23 particles with the inverse-cube repulsion 1/r³ in a periodic 2D cell

23 identical classical particles lie in a periodic cell of area 23, which is a rhombus with cos γ = 1/4. They and their images interact by v(r) = 1/r³. Enclose e₀, the least value of the energy per particle e.

Bounds, including those on the frustration, are rounded outwards (lower ones down, upper ones up). Gaps come from the printed bounds.

The edges are 4.874, 4.874, and the wave exp(2πik·x) with indices (n₁ n₂) has k² = q/44.539, where q = 2n₁² + 2n₂² − n₁n₂. Take Ewald's split v = s + w with s = ∫ exp(−τr²) τ^(1/2) dτ/Γ(3/2) over τ > π, and let a hat denote the Fourier transform. Then e = b + ½ Σ s(r) + ½ Σ m ŵ(k). The first sum is over a particle's partners and images, averaged over particles, and the second over k ≠ 0, with m = |Σ exp(2πik·x)|²/529. The constant is b = [ŵ(0) − w(0)]/2 = 4.18879. Both sums are nonnegative, so e₀ ≥ 4.188.

A Bravais lattice fits if its reciprocal basis has integer indices with determinant ±23. The best found are:
basis | q | first three r (partners) | ½ Σ s | ½ Σ m ŵ | e, at most
(1 5) (5 2) | 47, 48 | 1.027 (2), 1.038 (2), 1.18 (2) | 0.1693 | 0.1098 | 4.4679
(3 4) (5 −1) | 38, 57 | 0.924 (2), 1.131 (2), 1.236 (2) | 0.230 | 0.140 | 4.559
(4 −1) (3 5) | 38, 53 | 0.924 (2), 1.091 (2), 1.34 (2) | 0.237 | 0.144 | 4.570
(3 −2) (4 5) | 32, 62 | 0.848 (2), 1.18 (2), 1.445 (2) | 0.3693 | 0.2064 | 4.765
None of 304 numerical descents beats the first.

Following Delsarte and Yudin, move a function g(x) = Σ g_k cos(2πk·x)/23 from the first sum to the second. Both stay nonnegative if g lies below s summed over images and g_k ≥ −ŵ(k), and the bound rises by [g₀ − g(0)]/2. Linear programs find g, and Taylor bounds on boxes prove the inequality. Gaps are relative to the 0.279 between b and the upper bound. Unused waves have g_k = 0, so their ½ Σ m ŵ is dropped, which is listed for the best trial on the same scale. The relaxed (dual) optimum can give an unused wave an impossible m ≤ −0.002, and the first with k² < 5.5 is named.
q up to | waves | lower bound | gap | dropped | violated | seconds
12 | 22 | 4.226 | 87% | 39% | m(3 1) = −0.19 | 0.2
27 | 42 | 4.313 | 56% | 39% | m(4 1) = −0.63 | 0.2
48 | 82 | 4.362 | 38% | 5.0% | m(6 2) = −0.023 | 0.5
98 | 162 | 4.4490 | 6.8% | under 0.1% | m(5 −4) = −0.20 | 0.4
147 | 232 | 4.4518 | 5.8% | under 0.1% | m(9 2) = −0.24 | 1.2
218 | 356 | 4.4520 | 5.7% | under 0.1% | m(11 3) = −0.036 | 0.7
So 4.4520 ≤ e₀ ≤ 4.4679.

Some waves of the best certificate, with m averaged over those related by symmetry (uncertified; 0 means zero within the solvers' tolerance):
indices | number | q | k | ŵ | ŵ + g_k | m, relaxed | m, trial
(1 0) | 4 | 2 | 0.212 | 5.93 | 6.68 | 0 | 0
(1 1) | 2 | 3 | 0.260 | 4.89 | 5.57 | 0 | 0
(1 −1) | 2 | 5 | 0.335 | 3.53 | 4.06 | 0 | 0
(4 1) | 4 | 30 | 0.821 | 0.229 | 0.169 | 0 | 0
(3 −2) | 4 | 32 | 0.848 | 0.190 | 0.120 | 0 | 0
(4 0) | 4 | 32 | 0.848 | 0.190 | 0.117 | 0 | 0
(4 2) | 4 | 32 | 0.848 | 0.190 | 0.125 | 0 | 0
(4 −1) | 4 | 38 | 0.924 | 0.110 | 0.0354 | 0 | 0
(4 3) | 4 | 38 | 0.924 | 0.110 | 0.0415 | 0 | 0
(3 −3) | 2 | 45 | 1.005 | 0.0594 | 0 | 0.025 | 0
(5 1) | 4 | 47 | 1.027 | 0.0499 | 0 | 0.12 | 0.50
(4 −2) | 4 | 48 | 1.038 | 0.0458 | 0 | 0.20 | 0
(4 4) | 2 | 48 | 1.038 | 0.0458 | 0 | 0.34 | 0
(5 2) | 4 | 48 | 1.038 | 0.0458 | 0 | 0.055 | 0.50
(5 0) | 4 | 50 | 1.060 | 0.0385 | 0 | 0.26 | 0
(5 3) | 4 | 53 | 1.091 | 0.0298 | 0 | 0.25 | 0
(5 −1) | 4 | 57 | 1.131 | 0.0213 | 0 | 0.34 | 0
(4 −3) | 4 | 62 | 1.180 | 0.0140 | 0 | 0.050 | 0.50
(5 4) | 4 | 62 | 1.180 | 0.0140 | 0 | 0.070 | 0
(5 −2) | 4 | 68 | 1.236 | 0.00850 | 0.0053 | 0 | 0
(7 6) | 4 | 128 | 1.695 | 7.24×10⁻⁵ | 0.0029 | 0 | 0.50
Over all waves, and from unrounded values, the trial's ½ Σ (ŵ + g_k) m is 21% of the gap, with 18% from (7 6), and its pairs' s − g is the rest.

The infinite triangular crystal has e = 4.4464. This cell provably frustrates it, by between 0.0056 and 0.022 per particle.